Ranking 4 shapes of H₆⁵⁺

Shape I: Sites 1–6 are fixed in the xy plane at (0,0), (1,1), (2,0), (2,2), (3,1) and (5,1), with x in units of 0.8 and y in units of 0.8√3.
Shape II: Sites 1–6 are fixed in the xy plane at (0,0), (1,1), (2,2), (3,1), (4,0) and (6,0), with x in units of 0.8 and y in units of 0.8√3.
Shape III: Sites 1–6 are fixed in the xy plane at (0,1), (1,0), (1,2), (2,3), (3,2) and (5,2), with x in units of 0.8 and y in units of 0.8√3.
Shape IV: Sites 1–6 are fixed in the xy plane at (0,0), (2,0), (3,1), (5,1), (7,1) and (8,0), with x in units of 0.8 and y in units of 0.8√3.
Each site holds a proton. An electron in ℝ³ has H = −½Δ − Σ Zᵢ/rᵢ in atomic units, Zᵢ being the 6 charges and rᵢ its distances to them. How do I, II, III and IV rank by the ground energy E, and by E + U with the nuclear repulsion U?

Bounds are rounded outwards (lower ones down, upper ones up). Differences and the percentage come from the printed bounds.

First, each one's point group, its repulsion, and the upper bound from an atomic orbital exp(−Zᵢrᵢ) on the best site:
I (Cs): U = 8/1.6 + 4/√7.68 + 2/3.2 + 1/√17.92 is in [7.304603, 7.304604]. Site 5 feels the potential 4/1.6 + 1/2.77 ≈ 2.86, and gives E ≤ −3.09.
II (Cs): U = 6/1.6 + 3/√7.68 + 3/3.2 + 2/√17.92 + 1/4.8 is in [6.450820, 6.450821]. Site 4 feels the potential 3/1.6 + 2/2.77 ≈ 2.60, and gives E ≤ −2.88.
III (Cs): U = 6/1.6 + 3/√7.68 + 3/3.2 + 3/√17.92 is in [6.478715, 6.478716]. Site 3 feels the potential 3/1.6 + 1/2.77 + 1/3.2 ≈ 2.55, and gives E ≤ −2.84.
IV (Cs): U = 5/1.6 + 3/√7.68 + 1/3.2 + 3/√17.92 + 1/4.8 + 1/√33.28 + 1/6.4 is in [5.766642, 5.766643]. Site 4 feels the potential 2/1.6 + 2/2.77 + 1/4.23 ≈ 2.21, and gives E ≤ −2.56.

By Lieb's monotonicity theorem, E can't fall if none of the 15 distances shrinks.
E(I) ≤ E(II): sending I's sites 1–6 to II's 3, 2, 4, 1, 5, 6 stretches R₁₅ from 2.77 to 3.2, R₂₅ from 1.6 to 2.77, R₂₆ from 3.2 to 4.23, R₄₅ from 1.6 to 3.2 and R₄₆ from 2.77 to 4.8.
E(I) ≤ E(III): sending I's sites 1–6 to III's 1, 3, 2, 4, 5, 6 stretches R₂₃ from 1.6 to 2.77, R₃₄ from 2.77 to 4.23, R₃₅ from 1.6 to 3.2 and R₃₆ from 2.77 to 4.23.
E(III) ≤ E(IV): sending III's sites 1–6 to IV's 5, 6, 4, 3, 2, 1 stretches R₁₅ from 2.77 to 4.23, R₁₆ from 4.23 to 5.77, R₂₅ from 3.2 to 4.8, R₂₆ from 4.23 to 6.4, R₃₅ from 1.6 to 2.77 and R₃₆ from 3.2 to 4.23.

Write E = −k²/2. Relative to −½Δ + k²/2, each k/rᵢ has the eigenvalue 1/n on the nth shell of Sturmians (hydrogen orbitals with exponent k) about its site. Raising these to 1/(N+1) past shell N can only strengthen the attraction, and dropping them only weaken it, so finite matrices enclose E (Birman–Schwinger). The table has these enclosures, and how many of the 6 pairs they order.
N | I | II | III | IV | by E | by E+U | time
2 | [−4.10, −2.34] | [−3.97, −2.03] | [−3.97, −2.03] | [−3.86, −1.73] | 0 | 0 | 0.1 s
4 | [−3.56, −3.30] | [−3.26, −2.87] | [−3.25, −2.87] | [−2.96, −2.41] | 3 | 3 | 0.1 s
6 | [−3.519, −3.478] | [−3.182, −3.106] | [−3.185, −3.121] | [−2.84, −2.70] | 5 | 5 | 0.3 s
8 | [−3.512, −3.496] | [−3.171, −3.147] | [−3.175, −3.153] | [−2.815, −2.773] | 5 | 5 | 1.0 s
10 | [−3.5090, −3.5009] | [−3.168, −3.155] | [−3.172, −3.160] | [−2.809, −2.790] | 5 | 6 | 4.2 s

N = 10 leaves open II/III in E. The ground state is invariant under its point group, and the same shells give a floor ρ under the second invariant level. So an invariant Gaussian trial function with variance σ² has Temple's E ≥ ⟨H⟩ − σ²/(ρ − ⟨H⟩).
II: 492 functions (28 s) give E ≤ ⟨H⟩ ≤ −3.1631321 and σ² ≤ 5.20×10⁻⁵; with ρ = −2.64, E(II) ≥ −3.1631321 − 5.20×10⁻⁵/0.5231321 ≥ −3.163232.
III: 492 functions (29 s) give E ≤ ⟨H⟩ ≤ −3.1675003 and σ² ≤ 4.96×10⁻⁵; with ρ = −2.65, E(III) ≥ −3.1675003 − 4.96×10⁻⁵/0.5175003 ≥ −3.167597.

With the best bounds above, the differences in E are III − I in [0.3333, 0.3415], II − III in [0.00426, 0.00447] and IV − II in [0.354, 0.374]. So I < III < II < IV. The widest enclosure is 2.7% of the least difference between I and IV, 0.6919. The single orbitals wrongly put II below III. The differences in E + U are II − IV in [0.310, 0.331], III − II in [0.02342, 0.02363] and I − III in [0.4843, 0.4926]. So IV < II < III < I.